Quantum bond vibrations in the dianion of triphenylene, C₁₈H₁₂²⁻

In a Su–Schrieffer–Heeger model without Coulomb terms, 20 π electrons in all, each of spin ½, move on 18 carbon atoms, bonded along 1–2–3–4–5–6–1, 4–18–13–14–15–16–17–18, 5–7–8–9–10–11–12–13, 7–12. The one-electron matrix h has −t on each of the 21 bonds, and each t is the coordinate of its own untruncated oscillator, with the potential (t − 1)²/κ and the quantum ω. In units of an unstrained bond's hopping, κ = 0.6 and ω = 0.2. Enclose the ground energy E, counted from the free oscillators' zero-point energy.

Bounds are rounded outwards (lower ones down, upper ones up), and both terms of a bond's energy are rounded so as to lower it. The tables' gaps come from the printed numbers.

At t = 1, det(x + h) = (x³ + 3x² − 3)(x³ − 3x² + 3)(x⁶ − 6x⁴ + 9x² − 3)². The occupied Hückel levels are −2.532, −1.970, −1.970, −1.347, −1.286, −1.286, −0.879, −0.684, −0.684, 0.684, which before rounding give −23.906. A Lewis structure that doubles 1–6, 2–3, 4–18, 5–7, 8–9, 10–11, 12–13, 14–15, at t = 1.6, gives E ≤ −8·2.6 = −20.8.

At any geometry the electrons' energy is at least −tr|X| + 2μ, with X = h − μ, and tr|X| ≤ tr(A + XA⁻¹X)/2 for every matrix A > 0. That is quadratic in the t's, so H lies above a set of softened harmonic oscillators. For μ = 0 and a diagonal A, each atom adds −A/2. A bond gains −ct², with c the mean of 1/A on its two atoms, and its ground energy is −c/(1 − κc) + (ω/2)(√(1 − κc) − 1).
A = 2.1, as in McClelland's bound, gives E ≥ −18·1.05 − 21(0.6667 + 0.0155) = −33.2262. Better, take A = 2 on the twelve atoms with two bonds and 2.4 on the six atoms with three bonds:
nine bonds of type 2–2: c = 1/2, 1 − κc = 7/10, energy −0.7143 − 0.0164
six bonds of type 2–3: c = 11/24, 1 − κc = 29/40, energy −0.6322 − 0.0149
six bonds of type 3–3: c = 5/12, 1 − κc = 3/4, energy −0.5556 − 0.0134
So E ≥ −(12·2 + 6·2.4)/2 − 9·0.7307 − 6·0.6471 − 6·0.569 = −33.0729.

From above, relaxing the bonds to t = 1 + κp, with p the bond order, moves the levels to −3.33, −2.68, −2.64, −1.83, −1.75, −1.74, −1.23, −1.01, −0.81, 0.81, at an elastic cost of 4.277. From the unrounded levels, that determinant gives E ≤ −28.155, and mixing in states with one phonon and one electron–hole pair gives E ≤ −28.301 (30 ms). The unrounded levels' HOMO–LUMO gap goes from 0 to 0.201. The tables give upper minus lower bound relative to the upper bound's gain over Hückel, here 4.395. The choice A = |X|, with μ at the Fermi level, makes the inequality exact at one geometry. At the relaxed one its diagonal is 1.85, 1.85, 1.78, 2.11, 2.11, 1.78, 2.07, 1.82, 1.78, 1.87, 1.79, 2.07, 2.07, 1.79, 1.87, 1.78, 1.82, 2.07. The first two rows are worked above, and the last bound is a separate certificate with a full matrix A.
A | E ≥ | gap
a number | −33.2262 | 112%
by number of bonds | −33.0729 | 109%
|X| with every t ≈ 1.34 | no bound: A is singular | undefined
|X| at the relaxed geometry | no bound: the oscillators are unstable | undefined
optimized (20 ms) | −29.101 | 18%

The optimized A leaves frequencies of 0.53 to 0.83 times ω. Against the determinant it loses 0.946, 29% of that in the potential's minimum and 71% in zero-point energy, while the phonon admixture gains 0.146. Uncertified:
bonds | relaxed t | mean t in the lower bound
1–2 | 1.42 | 1.35
1–6, 2–3 | 1.35 | 1.39
3–4, 5–6 | 1.37 | 1.33
4–5 | 1.34 | 1.28
4–18, 5–7 | 1.25 | 1.28
7–8, 17–18 | 1.40 | 1.33
7–12, 13–18 | 1.22 | 1.28
8–9, 16–17 | 1.38 | 1.39
9–10, 15–16 | 1.31 | 1.35
10–11, 14–15 | 1.47 | 1.39
11–12, 13–14 | 1.25 | 1.33
12–13 | 1.40 | 1.28

one change | range of relaxed t | E ≥, relaxed A | E ≥, optimized A | E ≤ | gap
ω = 0.03 | as above | unstable | −28.420 | −28.182 | 5.6%
ω = 0.3 | as above | unstable | −29.419 | −28.357 | 24%
ω = 0.5 | as above | unstable | −29.980 | −28.453 | 34%
ω = 1 | as above | unstable | −31.183 | −28.635 | 54%
κ = 0.1 | 1.04 to 1.08 | unstable | −24.911 | −24.645 | 36%
κ = 0.2 | 1.08 to 1.15 | unstable | −25.783 | −25.380 | 27%
κ = 0.3 | 1.11 to 1.23 | unstable | −26.629 | −26.112 | 23%
κ = 1.2 | 1.42 to 1.97 | unstable | −33.929 | −32.678 | 14%
κ = 1.5 | 1.51 to 2.23 | unstable | −36.330 | −34.871 | 13%